An electron in a hexagonal nanocrystal with 13 facets

In nm, the crystal is cut out by x ≤ 3, z ≤ 2 and 2x − z ≤ 7, with their images under rotations by 60° about z. Bound the lowest eigenvalue λ of the continuum −∇² with hard walls, and the confinement energy 38.1λ/m meV for an effective mass of m = 0.25 electron masses.

Bounds are rounded outwards (lower ones down, upper ones up). Gaps, percentages and energies in meV come from the printed bounds.

facet | copies | corners | area | distance from (0, 0, −1) | copies×area/distance
x = 3 | 6 | (3, −√3, −1), (3, √3, −1), (3, √3, 2), (3, −√3, 2) | 6√3 | 3 | 12√3
z = 2 | 1 | (−3, −√3, 2), (0, −2√3, 2), (3, −√3, 2), (3, √3, 2), (0, 2√3, 2), (−3, √3, 2) | 18√3 | 3 | 6√3
2x − z = 7 | 6 | (0, 0, −7), (3, √3, −1), (3, −√3, −1) | 3√15 | 6√5/5 | 15√3

The volume is 36√3 + 18√3 + 36√3 = 90√3, and a ball of that volume has a lower level (Faber–Krahn), so λ ≥ 0.8854. A trial state that is constant on scaled copies of the surface gives λ ≤ π²Σ(area/distance)/(3×volume) ≈ π²×57.158/(3×155.88), at most 1.207.

The section at height z has the area S = 49√3/2 + 7√3 z + √3 z²/2 for −7 ≤ z ≤ −1 and 18√3 for −1 ≤ z ≤ 2. By Faber–Krahn in the plane it costs at least V = (2.4048255…)²π/S, so the lowest level of −f″ + Vf is a lower bound. With each slab's least V, integrate −f″ + Vf = 0.912f downwards from f(2) = 0:

down to z | largest S | V ≥ | −f′/f
1.5 | 31.18 | 0.582 | 1.94
1 | 31.18 | 0.582 | 0.888
0.5 | 31.18 | 0.582 | 0.493
0 | 31.18 | 0.582 | 0.258
−0.5 | 31.18 | 0.582 | 0.078
−1 | 31.18 | 0.582 | −0.088
−1.5 | 31.18 | 0.582 | −0.270
−2 | 26.20 | 0.693 | −0.443
−2.5 | 21.65 | 0.839 | −0.617
−3 | 17.54 | 1.03 | −0.804
−3.5 | 13.86 | 1.31 | −1.00
−4 | 10.61 | 1.71 | −1.18
−4.5 | 7.794 | 2.33 | −1.16
−5 | 5.413 | 3.35 | −0.282
−5.5 | 3.464 | 5.24 | 1.49
−6 | 1.949 | 9.32 | 2.80
−6.5 | 0.8660 | 20.9 | 4.45
−7 | 0.2165 | 83.9 | 9.11

With no node, λ ≥ 0.912. Among states even under x → −x and y → −y, Liu's Crouzeix–Raviart bound (11596 faces) puts the first two levels above 0.911 and 1.63. Given the second, Lehmann–Goerisch turns each Ritz upper bound into a lower one, here with polynomials on 47 tetrahedra:

degree | functions | lower | upper | gap/upper | time
2 | 62 | 0.937 | 1.021 | 8.2% | 20 ms
3 | 209 | 0.9847 | 0.9878 | 0.31% | 30 ms
4 | 496 | 0.98628 | 0.98681 | 0.054% | 60 ms
6 | 1678 | 0.986580 | 0.986670 | 0.0091% | 0.3 s

With 0.986580 ≤ λ ≤ 0.986670, the energy is 150.354 to 150.369 meV, of which Faber–Krahn proves 90% and the slices 92%. The lowest level that is odd under x → −x lies in [1.9953, 1.9995], by the same method, so it is 153.71 to 154.37 meV higher.